30 strictly correlated electrons in a power-law cloud

In continuous three-dimensional space, 30 electrons have a density ρ ∝ (1 + r²/4)⁻⁵. Pairs at distance d repel with w = exp(−d/5)/d. V is the least mean repulsion of any plan, a joint distribution of the 30 positions with density ρ.

Bounds on V are rounded outwards (lower ones down, upper ones up), and percentages come from the printed numbers unless stated otherwise.

A first bound uses only ∫r²ρ = 30·2.4 = 72. As Σ_{i<j} d² = 30Σ|r_i|² − |Σr_i|², the mean d² of the 435 pairs is at most (2/29)·72 ≈ 4.966, and since w is falling and convex in d², V is at least 435 times w at that d²: V ≥ 125.

Upper bounds. The mean number N(r) within r is 1, 2, … at r = 0.379, 0.489, 0.571, 0.640, 0.702, 0.759, 0.814, 0.866, 0.917, 0.967, 1.02, 1.07, 1.12, 1.17, 1.22, 1.28, 1.33, 1.39, 1.45, 1.52, 1.59, 1.67, 1.76, 1.86, 1.98, 2.12, 2.30, 2.55, 2.99. Cut ρ into 3000 thin shells of equal weight, deal them into 100 equally likely configurations, optimize each one's angles and rotate it at random. Placing electrons at N(r) = t, 1 + t, 2 + t, … for 0 < t < 1 gives V ≤ 194.327, the zigzag t, 2 − t, 2 + t, 4 − t, 4 + t, … gives 194.179, and annealing the deal gives 194.102 (82 s).

Lower bounds. Suppose w ≥ g = u(r) + u(r′) + Σ_{l≤L} K_l(r, r′) P_l(cos θ) at all radii and mutual angles θ, where each kernel K_l is positive semidefinite. Summed over all pairs and self-pairs, its term is a sum of squared multipole moments, which average at least those of ρ (zero for l > 0). So V ≥ 29∫ρu + ½∬ρρK₀ − ½Σ∫ρK_l(r, r). A semidefinite program finds g in 22 radial splines, and interval arithmetic checks it everywhere, lowering it slightly where needed. Gaps to the best plan are relative to its repulsion:
L | unknowns | V ≥ | gap | time | g at r = r′ = 1.2
0 | 253 | 117.524 | 39% | 5 s | 0.258
1 | 506 | 172.046 | 11% | 9 s | 0.419 + 0.265 cos θ
2 | 759 | 184.979 | 4.7% | 13 s | 0.473 + 0.343 cos θ + 0.128 P₂
3 | 1012 | 191.316 | 1.4% | 17 s | 0.512 + 0.415 cos θ + 0.216 P₂ + 0.087 P₃
4 | 1265 | 193.150 | 0.49% | 27 s | 0.531 + 0.454 cos θ + 0.268 P₂ + 0.131 P₃ + 0.043 P₄
6 | 1771 | 193.867 | 0.12% | 38 s | 0.549 + 0.492 cos θ + 0.320 P₂ + 0.183 P₃ + 0.088 P₄ + 0.033 P₅ + 0.007 P₆
8 | 2277 | 193.878 | 0.12% | 60 s | 0.549 + 0.492 cos θ + 0.321 P₂ + 0.183 P₃ + 0.088 P₄ + 0.033 P₅ + 0.007 P₆
Terms of g under 0.0005 in size are left out.

So 193.878 ≤ V ≤ 194.102. What follows is uncertified. In the best plan, multipole fluctuations account for 4% of the unrounded gap (l = 1), 3% (l = 2), 3% (l = 3), 7% (l = 4), 3% (l = 5) and 4% (l = 6). The rest is any other l, w − g on the plan's pairs, and discretization.

The bound's derivative approximates the Kantorovich potential v = δV/δρ; a trap −v would balance the repulsion. The last three columns are averages over the best plan, for an electron at r and for the count within r:
r | N(r) | ρ | v − v(4.1) | outward force | distance to nearest neighbour | count's variance
0.22 | 0.21 | 4.6 | 18.7 | 3.8 | 0.68 | 0.2
0.32 | 0.62 | 4.3 | 18.2 | 5.2 | 0.68 | 0.2
0.63 | 3.85 | 3.0 | 16.1 | 8.3 | 0.70 | 0.4
0.81 | 6.93 | 2.3 | 14.5 | 8.9 | 0.74 | 0.9
0.98 | 10.26 | 1.7 | 13.0 | 8.9 | 0.78 | 1.3
1.1 | 12.65 | 1.3 | 12.0 | 8.7 | 0.84 | 0.5
1.3 | 16.42 | 0.83 | 10.3 | 8.0 | 0.93 | 1.4
1.5 | 19.68 | 0.52 | 8.75 | 7.2 | 1.0 | 1.0
1.8 | 23.41 | 0.25 | 6.79 | 5.9 | 1.2 | 0.7
2.1 | 25.89 | 0.12 | 5.20 | 4.7 | 1.4 | 1.5
3.3 | 29.38 | 0.0068 | 1.34 | 2.1 | 2.3 | 0.4
4.1 | 29.80 | 0.0013 | 0 | 1.3 | 2.9 | 0.2

How closely the rounded series for g follow w at r = r′ = 1.2:
θ | w | L = 2 | L = 4 | L = 8
15° | 2.998 | 0.919 | 1.345 | 1.541
30° | 1.422 | 0.850 | 1.135 | 1.227
45° | 0.906 | 0.748 | 0.878 | 0.896
60° | 0.656 | 0.629 | 0.655 | 0.655
75° | 0.511 | 0.511 | 0.502 | 0.509
90° | 0.420 | 0.409 | 0.413 | 0.419
105° | 0.359 | 0.333 | 0.358 | 0.358
120° | 0.317 | 0.286 | 0.315 | 0.317
150° | 0.271 | 0.256 | 0.264 | 0.271
180° | 0.258 | 0.258 | 0.257 | 0.257

Each program's dual is a relaxed pair distribution. In any plan 30 + 2⟨Σ_{i<j} P_l(cos θ)⟩ is a mean square, but these distributions need to keep it nonnegative only for l ≤ L:
l | L = 2 | L = 4 | L = 8 | plan
1 | 0.2 | 0.1 | 0.1 | 0.2
2 | 0.5 | 1.2 | 1.0 | 1.4
3 | −412 | 1.3 | 2.5 | 1.6
4 | 305 | 7 | 2.6 | 4
5 | 20 | −203 | 19 | 19
6 | 297 | 214 | 11 | 7